Delsarte–Yudin and Cohn–Woo three-point bounds for 28 axes on ℝP⁹ with the Riesz repulsion 1/r^(3/2)

N = 28 undirected axes in ℝ¹⁰ act as classical particles. Two at an angle θ have the distance r = sin θ. The energy E sums 1/r^(3/2) over all 378 pairs, and E₀ is its minimum.

Bounds are rounded outwards (lower ones down, upper ones up). The percentages that pairs and triples leave or close come from the printed bounds.

With t = cos²θ, a pair has f(t) = 1/(1 − t)^(3/4). The zonal polynomials of ℝP⁹ are P₁ = (10t − 1)/9, P₂ = (56t² − 24t + 1)/33, P₃ = (1344t³ − 1120t² + 210t − 5)/429, P₄ = (8448t⁴ − 10752t³ + 4032t² − 448t + 7)/1287, … By the addition theorem, each structure factor S_k = 1 + (1/14) Σ_pairs P_k(t) is a sum of squares. For h = Σ c_k P_k,
E = 392 c₀ − 14 h(1) + Σ_pairs (f − h) + 14 Σ_(k≥1) c_k S_k,
so E₀ ≥ 392 c₀ − 14 h(1) if h ≤ f and c₁, c₂, … ≥ 0.

Where should h touch f? The uniform moments are ⟨t^j⟩ = 1/10, 1/40, … If S₁ to S_m vanished, a particle's 27 partners would have Σ t^j = 28⟨t^j⟩ − 1 = 9/5, −3/10, … up to j = m. Rule m, the Gauss or Radau quadrature for these sums, puts w partners at each root t of a polynomial. As f's derivatives are nonnegative, its Hermite interpolant there is an h ≤ f. Each has c_k ≥ 0, and proves E₀ ≥ 14 Σ w f. The last column is the rule's own 1 + Σ w P_(m+1)(t), which no real configuration can make negative. All entries are calculated from the unrounded t and w.
m | polynomial | t (w) | f(t) | lower bound | S_(m+1)
1 | 15t − 1 | 1/15 (27) | 1.053 | 398.074 | 0.71
At m = 2, the rule has a root outside (0, 1). Rule 1 has S₃ = 1.3, S₄ = 0.83, S₅ = 1.1, S₆ = 0.97, S₇ = 1.0, and nothing negative up to k = 12, so by duality those degrees add nothing.

The tangent at t = 0.07 is, to 6 decimals,
h = 1.055936 + 0.851562(t − 0.07)
= 0.996327 + 0.851562t
= 1.081483 + 0.766406 P₁.
Here f − h = (t − 0.07)² f⁽²⁾(ξ)/2 ≥ 0, h(1) = 1.847889 and E₀ ≥ 398.07.

Rule 1 needs equiangular axes with Σ_z (x·z)(z·y) = (14/5) x·y. Among the 26 triangles on a pair, positive minus negative products of cosines would number (4/5)/√t = 3.0984, so 14.5492 would be positive, which isn't an integer. About one particle, each of its partners would see others at azimuthal cosines 0.205 (×14.549), −0.348 (×11.451), so (from the unrounded values) their structure factors on S⁸ would start 0, 0, 0.88, 0.67, 1.26, 1.3.

For three distinct particles x, y, z let u = x·y, v = x·z, p = y·z − uv and q = (1 − u²)(1 − v²). The zonal polynomials of the azimuths about x become Q₀ = 1, Q₁ = p, Q₂ = (9p² − q)/8, Q₃ = (11p³ − 3pq)/8, Q₄ = (143p⁴ − 66p²q + 3q²)/80, Q₅ = (39p⁵ − 26p³q + 3pq²)/16, … Averaged over triples, for i, j of the parity of k, M_k[i, j] = 26⟨u^i v^j Q_k⟩ + ⟨u^(i+j) (1 − u²)^k⟩ is positive semidefinite, by the same addition theorem, and the Gram determinant requires q ≥ p². A semidefinite program adds this up to total degree D, and interval arithmetic verifies its bound (D = 20 lost precision and is left out).
D | moments | nearest shells t (w) with w > 0.06, uncertified | lower bound | seconds
8 | 14 | 0.07 (27) | no gain | 0.2
12 | 33 | 0.07 (27) | no gain | 0.4
16 | 63 | 0.07 (27) | no gain | 1.4

The best of 1000 numerical descents has, numerically, 7 kinds of site, with t from 0.0004 to 0.105. Its verified energy gives 398.074 ≤ E₀ ≤ 398.186. Random positions average 416.37, so the correlation energy (the amount that the upper bound saves) is 18.18. Pairs alone leave 0.62% of the correlation energy. Triples close 0% of that at D = 8, 0% at D = 12 and 0% at D = 16, leaving 0.62%.